A lower bound worked in full for LiAlH, (3e, 4o)

The model geometry is Cs, with these bond lengths in Å: Li–Al 2.64; Al–H 1.63. Angle: H–Al–Li 134°. H is the Coulomb Hamiltonian of 3 electrons in the 4 natural orbitals of a ²A′ CASSCF/cc-pVDZ solution, with 7 inner orbitals (6 a′, 1 a″) kept full.

Orbitals (Cs labels; main atomic weights; outer means beyond the valence shells):
1 (a′): σ(Al–H); H 1s 57%, Al 3p 33%
2 (a′): on Al; Al 3p 75%, Li 2s 12%
3 (a′): σ*(Al–H); H 1s 40%, Al 3p 39%
4 (a″): outer

With E_pq = Σ_σ a†_pσ a_qσ, and leaving out the constant energy of the nuclei and inner orbitals, H = Σ h_pq E_pq + ½ Σ (pq|rs)(E_pq E_rs − δ_qr E_ps). The integrals below, rounded to whole millihartrees (mEh), define this finite model, whose lower bounds say nothing about the continuum. Those not related to them by permutation symmetry are zero.
h₁₁ = −1155, h₂₂ = −635, h₃₃ = −548, h₄₄ = −344, h₁₂ = −19, h₁₃ = −113, h₂₃ = −40
(11|11) = 524, (22|22) = 257, (33|33) = 506, (44|44) = 512, (11|22) = 228, (11|33) = 494, (11|44) = 496, (22|33) = 234, (22|44) = 229, (33|44) = 461
(12|12) = 10, (13|13) = 128, (14|14) = 95, (23|23) = 13, (24|24) = 4, (34|34) = 37
(11|12) = 24, (11|13) = 128, (11|23) = 29, (12|13) = 18, (12|22) = −6, (12|23) = −5, (12|33) = 24, (12|44) = 21, (13|22) = −16, (13|23) = 16, (13|33) = 139, (13|44) = 102, (14|24) = 5, (14|34) = 13, (22|23) = 2, (23|33) = 27, (23|44) = 26, (24|34) = 5

Enclose its lowest doublet energy E by a trial state and a certificate short enough to check.

Energy bounds are rounded outwards (lower ones down, upper ones up), and floors on eigenvalues and the certificate's constant are rounded down. Gaps come from the printed energies.

The determinant Φ with occupations |2100⟩ has E₀ = 2h₁₁ + h₂₂ + (11|11) + 2(11|22) − (12|12) = −1975. These orthogonal functions have its spin:
E₃₁²Φ/2, with coupling to Φ (13|13) = 128, lies −2h₁₁ + 2h₃₃ − (11|11) + (33|33) − 2(11|22) + 2(22|33) + (12|12) − (23|23) = 1205 above it
E₄₁²Φ/2, with coupling to Φ (14|14) = 95, lies −2h₁₁ + 2h₄₄ − (11|11) + (44|44) − 2(11|22) + 2(22|44) + (12|12) − (24|24) = 1618 above it
E₂₁E₃₁Φ, with coupling to Φ (12|13) = 18
On Φ and these, H − E₀ has the lower triangle [0; 128, 1205; 95, 37, 1618; 18, −11, 5, 869]. The coefficients 1, −0.1, −0.06, −0.02 give E ≤ −1975 − 19.0856/1.014 ≤ −1993.82. Full CI, which is numerically exact, gives E ≤ −1994.262, so the correlation energy E₀ − E is 19.262 mEh.

On 3 electrons, H is a sum over pairs of K = (h + h′)/2 + v, where h and h′ act on the pair's two electrons and v is their repulsion. A doublet has on average 1.5 singlet and 1.5 triplet pairs. Each costs at least K's lowest eigenvalue for its spin (the D condition). The normalized pair 11 has 2×(−1155)/2 + 524 = −631.0, and 12 has (−1155 − 635)/2 + 228 ± 10. Here are K's blocks, as rounded lower triangles, each with a floor on its eigenvalues that was proved by exact elimination.
Singlet 11, 12, 13, 22, 23, 33, 44: [−631.0; 20.5, −657.0; 101.1, 27.0, −229.5; 10.0, −21.9, −7.1, −378.0; 25.5, −77.5, 30.5, −25.5, −344.5; 128.0, 22.6, 116.7, 13.0, 9.9, −42.0; 95.0, 7.1, 18.4, 4.0, 7.1, 37.0, 168.0] ≥ −696.0
Singlet 14, 24, 34: [−158.5; 16.5, −256.5; 58.5, 11.0, 52.0] ≥ −259.3
Triplet 12, 13, 23: [−677.0; −9.0, −485.5; 67.5, −1.5, −370.5] ≥ −691.6
Triplet 14, 24, 34: [−348.5; 6.5, −264.5; 32.5, 1.0, −22.0] ≥ −352.2
So E ≥ −1.5×696.0 − 1.5×691.6 = −2081.4, a gap of 452% of the correlation energy.

Holes give the Q condition. The full shell has the Fock elements F₁₁ = −1155 + 524 + 2×228 − 10 + 2×494 − 128 + 2×496 − 95 = 1572, F₂₂ = −635 + 257 + 2×228 − 10 + 2×234 − 13 + 2×229 − 4 = 977, F₃₃ = −548 + 506 + 2×494 − 128 + 2×234 − 13 + 2×461 − 37 = 2158, F₄₄ = −344 + 512 + 2×496 − 95 + 2×229 − 4 + 2×461 − 37 = 2404, F₁₂ = 68, F₁₃ = 318 and F₂₃ = 76, and the energy tr(h + F) = 4429. Its 5 holes have −F for h and the same repulsion, and form 4 singlet and 6 triplet pairs.
Singlet 11, 12, 13, 22, 23, 33, 44: [−262.0; 9.9, −399.3; 68.6, 28.0, −310.5; 10.0, −32.5, −7.1, −231.5; 25.5, −100.5, 23.0, −24.0, −536.8; 128.0, 22.6, 84.1, 13.0, 11.3, −573.0; 95.0, 7.1, 18.4, 4.0, 7.1, 37.0, −690.0] ≥ −711.2
Singlet 14, 24, 34: [−403.0; 9.0, −612.3; 35.5, 12.0, −642.5] ≥ −650.7
Triplet 12, 13, 23: [−419.3; −8.0, −566.5; 90.5, −9.0, −562.8] ≥ −607.1
Triplet 14, 24, 34: [−593.0; −1.0, −620.3; 9.5, 2.0, −716.5] ≥ −717.3
So E ≥ 4429 − 4×711.2 − 6×717.3 = −2719.6, a gap of 3766%.

Subtracting squares first does better. Let γ_pq = ⟨E_pq⟩ and Γ_pq,rs = Σ_στ ⟨a†_pσ a†_qτ a_sτ a_rσ⟩ = Γ_qp,sr = Γ_rs,pq in a real state, so that ⟨H⟩ = Σ h_pq γ_pq + ½ Σ (pr|qs) Γ_pq,rs. ‖B‖² is ⟨B†B⟩ summed over any spin components, P†_pq = a†_p↑a†_q↓ + a†_q↑a†_p↓ (one term if p = q), and σ_pq = a†_p σ a_q with Pauli's matrices.
s₁ = ‖P†₁₁ + 0.23P†₁₂ + 0.12P†₃₃ + 0.06P†₄₄‖² = 1.1238 − 1.0529γ₁₁ − 0.0529γ₂₂ − 0.0144γ₃₃ − 0.0036γ₄₄ − 0.46γ₁₂ + 0.5Γ₁₁,₁₁ + 0.0529Γ₁₂,₁₂ + 0.0529Γ₁₂,₂₁ + 0.0072Γ₃₃,₃₃ + 0.0018Γ₄₄,₄₄ + 0.46Γ₁₁,₁₂ + 0.12Γ₁₁,₃₃ + 0.06Γ₁₁,₄₄ + 0.0552Γ₁₂,₃₃ + 0.0276Γ₁₂,₄₄ + 0.0072Γ₃₃,₄₄
s₂ = ‖σ₁₁ − 0.81σ₁₃ + 0.09σ₃₁ + 0.03σ₂₁‖² = 3.027γ₁₁ + 1.9683γ₃₃ − 4.86γ₁₃ − 3Γ₁₁,₁₁ − 0.0018Γ₁₂,₁₂ − 0.0009Γ₁₂,₂₁ − 1.3284Γ₁₃,₁₃ − 0.6642Γ₁₃,₃₁ − 0.18Γ₁₁,₁₂ + 4.32Γ₁₁,₁₃ + 0.1458Γ₁₁,₂₃ + 0.4374Γ₁₁,₃₃ − 0.0108Γ₁₂,₁₃ − 0.0054Γ₁₂,₃₁
s₃ = ‖P†₁₁ + 0.1P†₃₃ + 0.06P†₄₄ + 0.03P†₂₃‖² = 1.0154 − γ₁₁ − 0.0009γ₂₂ − 0.0109γ₃₃ − 0.0036γ₄₄ − 0.006γ₂₃ + 0.5Γ₁₁,₁₁ + 0.0009Γ₂₃,₂₃ + 0.0009Γ₂₃,₃₂ + 0.005Γ₃₃,₃₃ + 0.0018Γ₄₄,₄₄ + 0.06Γ₁₁,₂₃ + 0.1Γ₁₁,₃₃ + 0.06Γ₁₁,₄₄ + 0.006Γ₂₃,₃₃ + 0.0036Γ₂₃,₄₄ + 0.006Γ₃₃,₄₄
s₄ = ‖σ₄₄‖² = 3γ₄₄ − 3Γ₄₄,₄₄
s₅ = ‖E₁₃ + 0.56E₁₂ + 0.11E₃₁‖² = 0.0121γ₁₁ + 0.3136γ₂₂ + γ₃₃ + 1.12γ₂₃ + 0.3136Γ₁₂,₂₁ + 1.0121Γ₁₃,₃₁ + 0.1232Γ₁₁,₂₃ + 0.22Γ₁₁,₃₃ + 1.12Γ₁₂,₃₁
s₆ = ‖P†₂₂ + 0.26P†₁₁‖² = 1.0676 − 0.0676γ₁₁ − γ₂₂ + 0.0338Γ₁₁,₁₁ + 0.5Γ₂₂,₂₂ + 0.26Γ₁₁,₂₂
s₇ = ‖σ₁₃ − 0.1σ₃₁ + 0.07σ₂₂‖² = 0.03γ₁₁ + 0.0147γ₂₂ + 3γ₃₃ − 2.02Γ₁₃,₁₃ − 1.01Γ₁₃,₃₁ − 0.0147Γ₂₂,₂₂ + 0.6Γ₁₁,₃₃ − 0.252Γ₁₂,₂₃ − 0.126Γ₁₂,₃₂

In ⟨H⟩ − 158s₁ − 57s₂ − 414s₃ − 124.3s₄ − 20.8s₅ − 31.7s₆ − 18s₇, these coefficients change:
constant: −1.1238×158 − 1.0154×414 − 1.0676×31.7 ≥ −631.78
γ₁₁: −1155 + 1.0529×158 − 3.027×57 + 414 − 0.0121×20.8 + 0.0676×31.7 − 0.03×18 ≈ −745.83
γ₂₂: −635 + 0.0529×158 + 0.0009×414 − 0.3136×20.8 + 31.7 − 0.0147×18 ≈ −601.36
γ₃₃: −548 + 0.0144×158 − 1.9683×57 + 0.0109×414 − 20.8 − 3×18 ≈ −728.21
γ₄₄: −344 + 0.0036×158 + 0.0036×414 − 3×124.3 ≈ −714.84
γ₁₂: −38 + 0.46×158 = 34.68
γ₁₃: −226 + 4.86×57 = 51.02
γ₂₃: −80 + 0.006×414 − 1.12×20.8 ≈ −100.81
Γ₁₁,₁₁: 262 − 0.5×158 + 3×57 − 0.5×414 − 0.0338×31.7 ≈ 145.93
Γ₁₂,₁₂: 228 − 0.0529×158 + 0.0018×57 ≈ 219.74
Γ₁₂,₂₁: 10 − 0.0529×158 + 0.0009×57 − 0.3136×20.8 ≈ −4.83
Γ₁₃,₁₃: 494 + 1.3284×57 + 2.02×18 ≈ 606.08
Γ₁₃,₃₁: 128 + 0.6642×57 − 1.0121×20.8 + 1.01×18 ≈ 162.99
Γ₂₂,₂₂: 128.5 − 0.5×31.7 + 0.0147×18 ≈ 112.91
Γ₂₃,₂₃: 234 − 0.0009×414 ≈ 233.63
Γ₂₃,₃₂: 13 − 0.0009×414 ≈ 12.63
Γ₃₃,₃₃: 253 − 0.0072×158 − 0.005×414 ≈ 249.79
Γ₄₄,₄₄: 256 − 0.0018×158 − 0.0018×414 + 3×124.3 ≈ 627.87
Γ₁₁,₁₂: 48 − 0.46×158 + 0.18×57 = −14.42
Γ₁₁,₁₃: 256 − 4.32×57 = 9.76
Γ₁₁,₂₂: 10 − 0.26×31.7 ≈ 1.76
Γ₁₁,₂₃: 36 − 0.1458×57 − 0.06×414 − 0.1232×20.8 ≈ 0.29
Γ₁₁,₃₃: 128 − 0.12×158 − 0.4374×57 − 0.1×414 − 0.22×20.8 − 0.6×18 ≈ 27.33
Γ₁₁,₄₄: 95 − 0.06×158 − 0.06×414 = 60.68
Γ₁₂,₁₃: 58 + 0.0108×57 ≈ 58.62
Γ₁₂,₂₃: −10 + 0.252×18 ≈ −5.46
Γ₁₂,₃₁: 36 + 0.0054×57 − 1.12×20.8 ≈ 13.01
Γ₁₂,₃₂: −32 + 0.126×18 ≈ −29.73
Γ₁₂,₃₃: 32 − 0.0552×158 ≈ 23.28
Γ₁₂,₄₄: 10 − 0.0276×158 ≈ 5.64
Γ₂₃,₃₃: 54 − 0.006×414 ≈ 51.52
Γ₂₃,₄₄: 10 − 0.0036×414 ≈ 8.51
Γ₃₃,₄₄: 37 − 0.0072×158 − 0.006×414 ≈ 33.38
Sharing each, unrounded, among its equal moments gives new integrals, and a new K.
Singlet 11, 12, 13, 22, 23, 33, 44: [−453.97; 2.06, −458.68; 24.94, 10.61, 32.05; 1.76, 3.78, −7.07, −375.53; 0.20, −4.84, 48.67, −32.81, −418.53; 27.33, 16.46, 214.61, 13.00, 0.78, −228.62; 60.68, 3.99, 18.38, 4.00, 6.02, 33.38, 540.90] ≥ −460.46
Singlet 14, 24, 34: [−139.34; 34.67, −425.10; 127.76, 5.80, −223.52] ≥ −429.84
Triplet 12, 13, 23: [−449.02; −2.40, −293.93; −0.62, 16.67, −443.78] ≥ −449.10
Triplet 14, 24, 34: [−329.34; 24.67, −433.10; 101.76, −4.20, −297.52] ≥ −448.28
So E ≥ −631.78 − 1.5×460.46 − 1.5×449.10 = −1996.12, a gap of 9.6%, and with the short trial state −1996.12 ≤ E ≤ −1993.82.

What each square buys, with the weights optimized afresh each time:
square | E ≥ with those up to it | E ≥ with all but it
s₁ | −2071.3 | −2031.0
s₂ | −2045.9 | −2066.8
s₃ | −2000.5 | −2024.1
s₄ | −1998.7 | −1998.0
s₅ | −1997.3 | −1996.9
s₆ | −1996.6 | −1997.2
s₇ | −1996.0 | −1996.6

A semidefinite program over all squares of aa, a†a† and a†a (DQG) certifies −1994.501 (a gap of 1.2%, in 0.06 s). Adding T1 and T2′, the sums of two squares of cubic operators whose three-electron terms cancel, gives −1994.263 (exact but for rounding).